Moment hierarchy for a compass-type model on a six-coordinated tetragonal net, K = (0.5, 1)

Spins 1/2 with Pauli matrices σ = (X, Y, Z) sit on an infinite six-coordinated tetragonal net. Its 3D cell has eight sites (A1 to A8), and A2(0,1,0) is A2 shifted by (0,1,0) cells. Each cell's 24 bonds form two symmetry classes:
class 1, K₁ = 0.5: x-bonds A1–A2, A1–A2(0,1,0), A1–A4, A1–A4(1,0,0), A2–A8, A2–A8(1,0,0), A4–A8, A4–A8(0,1,0); y-bonds A3–A5, A3–A5(1,0,0), A3–A6, A3–A6(0,−1,0), A5–A7, A5–A7(0,−1,0), A6–A7, A6–A7(1,0,0) (making sheets)
class 2, K₂ = 1: z-bonds A1–A3, A1–A7(0,0,−1), A2–A5(1,0,−1), A2–A6(0,−1,0), A3–A8(0,0,1), A4–A5(0,1,0), A4–A6(−1,0,−1), A7–A8 (making chains)
H = Σ K σᵞᵢσᵞⱼ counts each bond once. Here γ is the bond's own axis. Bound the ground-state energy per site, e.

Bounds and proved ranges are rounded outwards (lower ends down, upper ends up). Gaps and percentages come from the printed numbers.

Let k₁, k₂ be the means of ⟨σᵞσᵞ⟩ over each class. Then e = k₁ + k₂. A symmetry that permutes the bonds' axes permutes X, Y and Z with them, by a rotation that includes time reversal if the permutation is odd. Squares give a first bound. Products are symmetrized, so that anticommuting strings cancel, and a string outside H is bounded by ±1.
Call A1 site 0 and A2, A4, A2(0,1,0), A4(1,0,0), A3, A7(0,0,−1) sites 1 to 6, with T₁ = X₀X₁+X₀X₂+X₀X₃+X₀X₄ and T₂ = Z₀Z₅+Z₀Z₆. For V = 2.8 + 0.5 T₁ + T₂,
  0 ≤ V² = 7.84 + 2.8 T₁ + 5.6 T₂ + 0.25 T₁² + T₁T₂ + T₂².
On average T₁ = 4k₁, T₂ = 2k₂, T₁² ≤ 16, T₁T₂ = 0 and T₂² ≤ 4, so 11.2 k₁ + 11.2 k₂ ≥ −15.84.
Multiplying by 5/56 gives e ≥ −1.4143.

Any state bounds e from above. These repeat a unit along the given cell vectors, perhaps with commuting or disjoint gates on top, so that interval arithmetic can evaluate them on the infinite lattice.
optimized unit | repeated by | e ≤
eight unentangled spins | (1,0,0) (0,1,0) (0,0,1) | −1 + 10⁻⁶
eight spins with 24 commuting gates exp(−iθSᶻSᶻ), one a bond, in local axes | (1,0,0) (0,1,0) (0,0,1) | −1.1211
two 12-site clusters | (1,0,0) (0,1,0) (0,0,3) | −1.1202
two 12-site clusters joined by six 4-site gates | (1,0,0) (0,1,0) (0,0,3) | −1.1322

The matrix ⟨P†Q⟩ over any list of operators is positive semidefinite in every state. A ground state averaged over symmetries keeps its energy, so entries can be equated under translations and 16 point operations, and many vanish or coincide by spin symmetries and time reversal. Optimizing over the remaining entries, or moments, is a semidefinite program, whose dual certificate is verified in interval arithmetic. The list is centred on A1, with 1 included, and reach is the sum of an operator's sites' distances from the centre, in bonds. For example, with A1, A2, A3, A4 as sites 0 to 3, the matrix's real part includes
P \ Q | X₀ | X₁ | X₃ | iY₀Z₂
X₀ | 1 | k₁ | k₁ | −k₂
X₁ | k₁ | 1 | ⟨X₁X₃⟩ | 0
X₃ | k₁ | ⟨X₁X₃⟩ | 1 | 0
iY₀Z₂ | −k₂ | 0 | 0 | 1

rung | operators added (how many) | moments | e ≥ | relative gap to −1.1322 | uncertified k₁, k₂ | seconds
1 | X, Y, Z to reach 1 (21); H's own bond strings to reach 1 (6) | 7 | −1.4143 | 25% | −0.71, −0.71 | <0.1
2 | X, Y, Z to reach 4 (543); H's own bond strings to reach 3 (36) | 220 | −1.4143 | 25% | −0.71, −0.71 | 0.1
3 | other Pauli strings on bonds to reach 5 (1104) | 405 | −1.1761 | 3.9% | −0.70, −0.47 | 0.4
4 | products of spins two steps apart to reach 2 (333) | 843 | −1.1622 | 2.6% | −0.74, −0.42 | 0.8
5 | three-spin products to reach 2 (405) | 1225 | −1.1605 | 2.5% | −0.73, −0.43 | 1
6 | other Pauli strings on bonds to reach 7 (2880); products of spins two steps apart to reach 4 (2061); three-spin products to reach 4 (1431) | 4377 | −1.1507 | 1.6% | −0.75, −0.40 | 29
Three-spin products live on connected triples.

Starting from rung 5's −1.1605, each group of operators is either dropped or extended by one shell, and the extensions' gains were used to choose rung 6:
operators | e ≥ if dropped | next reach (how many) | moments | e ≥ if extended
X, Y, Z | −1.2063 | not run | – | –
H's own bond strings | −1.1606 | 5 (138) | 2280 | −1.1599
other Pauli strings on bonds | −1.1879 | 7 (2880) | 1569 | −1.1579
products of spins two steps apart | −1.1701 | 4 (2061) | 3065 | −1.1580
three-spin products | −1.1622 | 3 (1215) | 1494 | −1.1580
Dropping X, Y, Z costs most, 0.0458 or 162% of that rung's gap.

Rung 6 raises the −1.4143 worked out above to −1.1507, with a separate certificate that isn't printed. So −1.1507 ≤ e ≤ −1.1322, which is 0.1322 to 0.1507 below the unentangled state's −1. Diagonalizing 16 sites with periods (1,1,0) (1,−1,0) (0,0,1) gives an uncertified −1.1591, which the lower bound rules out for the infinite lattice. Minimizing and maximizing a mean under rung 5 and e ≤ −1.1322 bounds it too.
symmetry-averaged mean | rung 6, uncertified | best trial state | proved range
k₁ | −0.751 | −0.850 | −0.920 to −0.389
k₂ | −0.400 | −0.282 | −0.743 to −0.212

At other values of K₁, rung 5 and a state with commuting gates, its repeating unit and angles chosen afresh for each row, give these bounds, beside the rung's uncertified means:
K₁ | e ≥ | e ≤ | relative gap | k₁ | k₂
−0.1 | −1.0026 | −1.0024 | 0.020% | 0.03 | −1.00
0.1 | −1.0026 | −1.0024 | 0.020% | −0.03 | −1.00
0.3 | −1.0284 | −1.0223 | 0.60% | −0.11 | −0.96
0.7 | −1.5003 | −1.4878 | 0.84% | −0.91 | −0.22
0.9 | −1.8745 | −1.8687 | 0.31% | −0.95 | −0.16
1.3 | −2.6498 | −2.6478 | 0.076% | −0.98 | −0.10